A sum of squares for ten Majorana fermions with seven couplings

The γᵢ are Hermitian, with γᵢγⱼ + γⱼγᵢ = 2δᵢⱼ, and act on 32 states, of both fermion parities. A string is a Hermitian product such as iγ₁γ₂, and squares to 1. Enclose the lowest eigenvalue E₀ of
  (a) H = iγ₂γ₇ − 2γ₁γ₅γ₆γ₈ − 3γ₂γ₄γ₅γ₇ − γ₃γ₄γ₇γ₈ + γ₄γ₆γ₇γ₁₀ − 2γ₅γ₆γ₇γ₈ + 3γ₆γ₈γ₉γ₁₀
  (b) H = 2iγ₂γ₇ + 3γ₁γ₅γ₆γ₈ + γ₂γ₄γ₅γ₇ + 2γ₃γ₄γ₇γ₈ − γ₄γ₆γ₇γ₁₀ − 3γ₅γ₆γ₇γ₈ − 2γ₆γ₈γ₉γ₁₀

Bounds are rounded outwards (lower ones down, upper ones up). Unless stated otherwise, percentages come from the rounded numbers as printed.

(a) Giving each term its own lowest eigenvalue, E₀ ≥ −13. The aim is to write the energy as a constant plus squares A†A, whose means cannot be negative. Take
  A₁ = 3 − 2γ₁γ₅γ₆γ₈ − 3γ₂γ₄γ₅γ₇ + γ₁γ₇
    A₁†A₁ = 23 − 12γ₁γ₅γ₆γ₈ − 18γ₂γ₄γ₅γ₇ − 4γ₅γ₆γ₇γ₈ − 6γ₁γ₂γ₄γ₅
  A₂ = 3 − γ₃γ₄γ₇γ₈ + 3γ₆γ₈γ₉γ₁₀
    A₂² = 19 − 6γ₃γ₄γ₇γ₈ + 18γ₆γ₈γ₉γ₁₀
  A₃ = 4 − 8γ₅γ₆γ₇γ₈ + 3iγ₂γ₅γ₆γ₈ + 3γ₄γ₅γ₈γ₁₀ + 3γ₁γ₂γ₄γ₆γ₇γ₈
    A₃†A₃ = 107 − 64γ₅γ₆γ₇γ₈ + 24γ₄γ₅γ₈γ₁₀ + 48iγ₂γ₇ + 48γ₄γ₆γ₇γ₁₀ + 48γ₁γ₂γ₄γ₅
Let W = 8A₁†A₁ + 8A₂² + A₃†A₃, and compare it with the energy term by term:
operator | coefficient in W | in 48H
iγ₂γ₇ | 48 | 48
γ₁γ₅γ₆γ₈ | 8·(−12) = −96 | −96
γ₂γ₄γ₅γ₇ | 8·(−18) = −144 | −144
γ₃γ₄γ₇γ₈ | 8·(−6) = −48 | −48
γ₄γ₆γ₇γ₁₀ | 48 | 48
γ₅γ₆γ₇γ₈ | 8·(−4) − 64 = −96 | −96
γ₆γ₈γ₉γ₁₀ | 8·18 = 144 | 144
γ₁γ₂γ₄γ₅ | 8·(−6) + 48 = 0 | 0
γ₄γ₅γ₈γ₁₀ | 24 | 0
1 | 8·23 + 8·19 + 107 = 443 | 0
So 48H = W − 443 − 24γ₄γ₅γ₈γ₁₀. As ⟨W⟩ ≥ 0 and no string's mean exceeds 1 in size, E₀ ≥ (−443 − 24)/48 = −467/48 ≥ −9.7292.

For an upper bound, start from the uniform mixture with γ₂γ₄γ₅γ₇ = γ₅γ₆γ₇γ₈ = 1, γ₄γ₆γ₇γ₁₀ = γ₆γ₈γ₉γ₁₀ = −1. With c = cos θ and s = sin θ, U = exp(iθG/2) has U†PU = cP + i·sPG if P anticommutes with G. Apply U in turn for
  G = iγ₁γ₇, c₁ = 24/25, s₁ = −7/25
  G = γ₂γ₅γ₆γ₈, c₂ = 24/25, s₂ = −7/25
  G = iγ₃γ₄γ₆γ₇γ₉γ₁₀, c₃ = 24/25, s₃ = 7/25
Only products of the fixed strings have nonzero means in the starting state, so ⟨iγ₂γ₇⟩ = c₁s₂c₃ = −4032/15625, ⟨γ₁γ₅γ₆γ₈⟩ = −s₁c₂c₃ = 4032/15625, ⟨γ₂γ₄γ₅γ₇⟩ = c₁ = 24/25, ⟨γ₃γ₄γ₇γ₈⟩ = s₃ = 7/25, ⟨γ₄γ₆γ₇γ₁₀⟩ = −c₁c₂ = −576/625, ⟨γ₅γ₆γ₇γ₈⟩ = c₁c₂ = 576/625, ⟨γ₆γ₈γ₉γ₁₀⟩ = −c₃ = −24/25. This gives ⟨H⟩ = −4032/15625 − 2·(4032/15625) − 3·(24/25) − 7/25 − 576/625 − 2·(576/625) + 3·(−24/25) ≤ −9.5789.

Hence −9.7292 ≤ E₀ ≤ −9.5789, a gap of 1.6% of the trial energy's depth below the spectrum's mean (at 0). Numerically (uncertified) E₀ ≈ −9.6535, so the lower bound has 50% of the slack. Of the unrounded lower bound's slack in the ground state, in shares rounded to add up, the squares in turn hold 54%, 21%, 25%, and the leftover terms 0%.

(b) Term by term, E₀ ≥ −14. Take
  A₁ = 9 + 8iγ₂γ₇ + 2γ₃γ₄γ₇γ₈ − 4γ₄γ₆γ₇γ₁₀ − 2γ₅γ₆γ₇γ₈ − 4iγ₄γ₅
    A₁² = 185 + 144iγ₂γ₇ + 36γ₃γ₄γ₇γ₈ − 72γ₄γ₆γ₇γ₁₀ − 36γ₅γ₆γ₇γ₈ − 72iγ₄γ₅ + 64γ₂γ₄γ₅γ₇ + 16γ₃γ₆γ₈γ₁₀ + 8γ₃γ₄γ₅γ₆ − 16γ₄γ₅γ₈γ₁₀
  A₂ = 8 − 9γ₆γ₈γ₉γ₁₀ − 3γ₃γ₄γ₅γ₆ − γ₃γ₆γ₈γ₁₀ + 2γ₃γ₄γ₆γ₇γ₉γ₁₀
    A₂†A₂ = 159 − 144γ₆γ₈γ₉γ₁₀ − 48γ₃γ₄γ₅γ₆ − 16γ₃γ₆γ₈γ₁₀ + 36γ₃γ₄γ₇γ₈ − 6γ₄γ₅γ₈γ₁₀ + 12γ₅γ₇γ₉γ₁₀ + 4γ₄γ₇γ₈γ₉
  A₃ = 9 + 6γ₁γ₅γ₆γ₈ + 2γ₃γ₄γ₇γ₈ − 5γ₅γ₆γ₇γ₈ + 2iγ₄γ₅
    A₃² = 150 + 108γ₁γ₅γ₆γ₈ + 36γ₃γ₄γ₇γ₈ − 90γ₅γ₆γ₇γ₈ + 36iγ₄γ₅ + 20γ₃γ₄γ₅γ₆
Let W = A₁² + A₂†A₂ + 2A₃²:
operator | in W | in 72H
iγ₂γ₇ | 144 | 144
γ₁γ₅γ₆γ₈ | 2·108 = 216 | 216
γ₂γ₄γ₅γ₇ | 64 | 72
γ₃γ₄γ₇γ₈ | 36 + 36 + 2·36 = 144 | 144
γ₄γ₆γ₇γ₁₀ | −72 | −72
γ₅γ₆γ₇γ₈ | −36 + 2·(−90) = −216 | −216
γ₆γ₈γ₉γ₁₀ | −144 | −144
iγ₄γ₅ | −72 + 2·36 = 0 | 0
γ₃γ₆γ₈γ₁₀ | 16 − 16 = 0 | 0
γ₃γ₄γ₅γ₆ | 8 − 48 + 2·20 = 0 | 0
γ₄γ₅γ₈γ₁₀ | −16 − 6 = −22 | 0
γ₅γ₇γ₉γ₁₀ | 12 | 0
γ₄γ₇γ₈γ₉ | 4 | 0
1 | 185 + 159 + 2·150 = 644 | 0
So 72H = W − 644 + 8γ₂γ₄γ₅γ₇ + 22γ₄γ₅γ₈γ₁₀ − 12γ₅γ₇γ₉γ₁₀ − 4γ₄γ₇γ₈γ₉. Thus E₀ ≥ (−644 − 8 − 22 − 12 − 4)/72 = −115/12 ≥ −9.5834.

For an upper bound, start from the uniform mixture with γ₂γ₄γ₅γ₇ = γ₃γ₄γ₇γ₈ = −1, γ₅γ₆γ₇γ₈ = γ₄γ₆γ₇γ₁₀ = 1. Apply U in turn for
  G = iγ₃γ₄γ₆γ₇γ₉γ₁₀, c₁ = 21/29, s₁ = −20/29
  G = iγ₁γ₇, c₂ = 12/13, s₂ = 5/13
  G = γ₂γ₅γ₆γ₈, c₃ = 24/25, s₃ = −7/25
Then ⟨iγ₂γ₇⟩ = c₂s₃ = −84/325, ⟨γ₁γ₅γ₆γ₈⟩ = −s₂c₃ = −24/65, ⟨γ₂γ₄γ₅γ₇⟩ = −c₂ = −12/13, ⟨γ₃γ₄γ₇γ₈⟩ = −c₁c₂c₃ = −6048/9425, ⟨γ₄γ₆γ₇γ₁₀⟩ = ⟨γ₅γ₆γ₇γ₈⟩ = c₂c₃ = 288/325, ⟨γ₆γ₈γ₉γ₁₀⟩ = −s₁ = 20/29. This gives ⟨H⟩ = 2·(−84/325) + 3·(−24/65) − 12/13 + 2·(−6048/9425) − 288/325 − 3·(288/325) − 2·(20/29) ≤ −8.7550.

Hence −9.5834 ≤ E₀ ≤ −8.7550, a gap of 9.5% of the trial energy's depth below the spectrum's mean (at 0). Numerically E₀ ≈ −9.2492, so the upper bound has 60% of the slack. The squares hold 31%, 11%, 16%, and the leftover terms 42%.